Bounds on the addition energy of a heptagonal bipyramid in the Hubbard model

The nine sites have one orbital each, and the 21 bonds are 1–2–…–8, 1–7, 1–8, 1–9, 2–8, 2–9, 3–8, 3–9, 4–8, 4–9, 5–8, 5–9, 6–8, 6–9 and 7–9. The Hamiltonian is H = −t Σ hᵢⱼ + U Σ nᵢ↑nᵢ↓, where hᵢⱼ = Σσ (c†ᵢσ cⱼσ + h.c.) hops along a bond. Here t = 1 and U = 6, so energies are in units of t.

E(N) is the lowest energy of this finite lattice model with N electrons and any spin. We bound Δ = E(9) + E(7) − 2E(8).

Bounds are rounded outwards (lower ones down, upper ones up). Differences and percentages come from the printed numbers.

The one-electron levels are −4.873, −1.247 (twice), 0, 0.445 (twice), 1.802 (twice) and 2.873, so eight free electrons close a shell below a gap of 0.445.

energy | N = 7 | N = 8 | N = 9 | second difference
free electrons | −14.734 | −14.734 | −14.289 | 0.445
least interaction energy | 0 | 0 | 0 | 0
best determinant found (upper bounds) | −8.365 | −7.078 | −4.371 | 1.420
Lanczos vector (upper bounds) | −10.013 | −8.413 | −5.398 | 1.415

The Lanczos vectors have spins 1/2, 0 and 1/2. To prove Δ > 0, lower bounds on E(7) and E(9) must add up to more than 2×(−8.413) = −16.826. For each N we minimize ⟨H⟩ over moments for which ⟨A†B⟩ is a positive semidefinite matrix and ⟨A†(Σnᵢ − N)⟩ = 0, averaging over the 28 permutations of the sites that preserve H, and verify the dual solution in interval arithmetic. For N = 7 and 9 every multiplet has a member with total Sᶻ = ½, so that is fixed too. Rung 0 draws A and B from 1, cᵢσ, nᵢ, nᵢ↑nᵢ↓, cᵢ↑cᵢ↓ and the spins Sᵢ, and each later rung adds a family, all together with adjoints, spin-rotated images and i ↔ j.

rung | added | most moments | seconds | E(7) ≥ | E(8) ≥ | E(9) ≥ | Δ ≥ | Δ ≤
0 | – | 59 | 0.1 | −14.734 | −14.416 | −13.971 | −11.879 | 13.421
1 | nᵢ↓cᵢ↑ on the 9 sites | 81 | 0.1 | −11.453 | −10.093 | −7.815 | −2.442 | 4.775
2 | Sᶻᵢcⱼ↑ + S⁻ᵢcⱼ↓ on the 21 bonds | 225 | 0.5 | −10.594 | −9.235 | −6.683 | −0.451 | 3.059
3 | Sᶻᵢcₖ↑ + S⁻ᵢcₖ↓ on the 15 pairs i, k two bonds apart | 430 | 1.5 | −10.274 | −8.818 | −6.061 | 0.491 | 2.225
4 | nᵢcⱼ↑ on the 21 bonds | 697 | 8.1 | −10.235 | −8.785 | −6.044 | 0.547 | 2.159
5 | c†ᵢσ cⱼσ′ and cᵢσ cⱼσ′ on the 21 bonds | 811 | 11 | −10.229 | −8.785 | −6.039 | 0.558 | 2.159
6 | S⁺ᵢcⱼ↓ on the 21 bonds | 1078 | 32 | −10.218 | −8.785 | −6.020 | 0.588 | 2.159
7 | Sᶻᵢ(nⱼ↓ − ½)cⱼ↑ + S⁻ᵢ(nⱼ↑ − ½)cⱼ↓ on the 21 bonds | 1554 | 55 | −10.158 | −8.707 | −5.887 | 0.781 | 2.003

Rung 3 is the first to prove Δ > 0. By the last, eight electrons are favoured over both 7 and 9 for every chemical potential between −8.413 + 10.158 = 1.745 and −5.887 + 8.413 = 2.526. From rung 3 on, the interaction provably widens the free gap of 0.445. The last brackets on the three energies are 0.145, 0.294 and 0.489 wide, which makes that on Δ 1.222 wide, or 86% of the trial states' |Δ|.

Rung 7 gives these bounds when it is told less about the sector.

rung 7 with | E(7) ≥ | E(8) ≥ | E(9) ≥ | Δ ≥ | Δ ≤
no condition on Sᶻ | −10.187 | −8.707 | −5.931 | 0.708 | 2.003
only ⟨Σnᵢ⟩ = N | −10.189 | −8.707 | −5.932 | 0.705 | 2.003

These are some of the last rung's uncertified moments, with the symmetry-averaged trial states' in brackets.

moment | N = 7 | N = 8 | N = 9
⟨n₁⟩ | 0.760 (0.760) | 0.898 (0.898) | 1.001 (1.014)
⟨n₈⟩ | 0.838 (0.840) | 0.859 (0.858) | 0.995 (0.950)
Σ⟨nᵢ↑nᵢ↓⟩ | 0.417 (0.444) | 0.491 (0.499) | 0.785 (0.783)

Around other electron numbers, rung 7 gives:

N | E(N) ≥ | E(N) ≤ | Δ ≥ | trial Δ | Δ ≤
4 | −11.097 | −11.048 | – | – | –
5 | −11.276 | −11.080 | 0.014 | 0.229 | 0.621
6 | −11.049 | −10.883 | 0.332 | 0.673 | 1.005
7 | −10.158 | −10.013 | 0.270 | 0.730 | 1.020
8 | −8.707 | −8.413 | 0.781 | 1.415 | 2.003
9 | −5.887 | −5.398 | 0.260 | 1.169 | 2.147
10 | −1.829 | −1.214 | −0.541 | 0.339 | 1.569
11 | 2.918 | 3.309 | −0.341 | 0.391 | 1.173
12 | 8.106 | 8.223 | – | – | –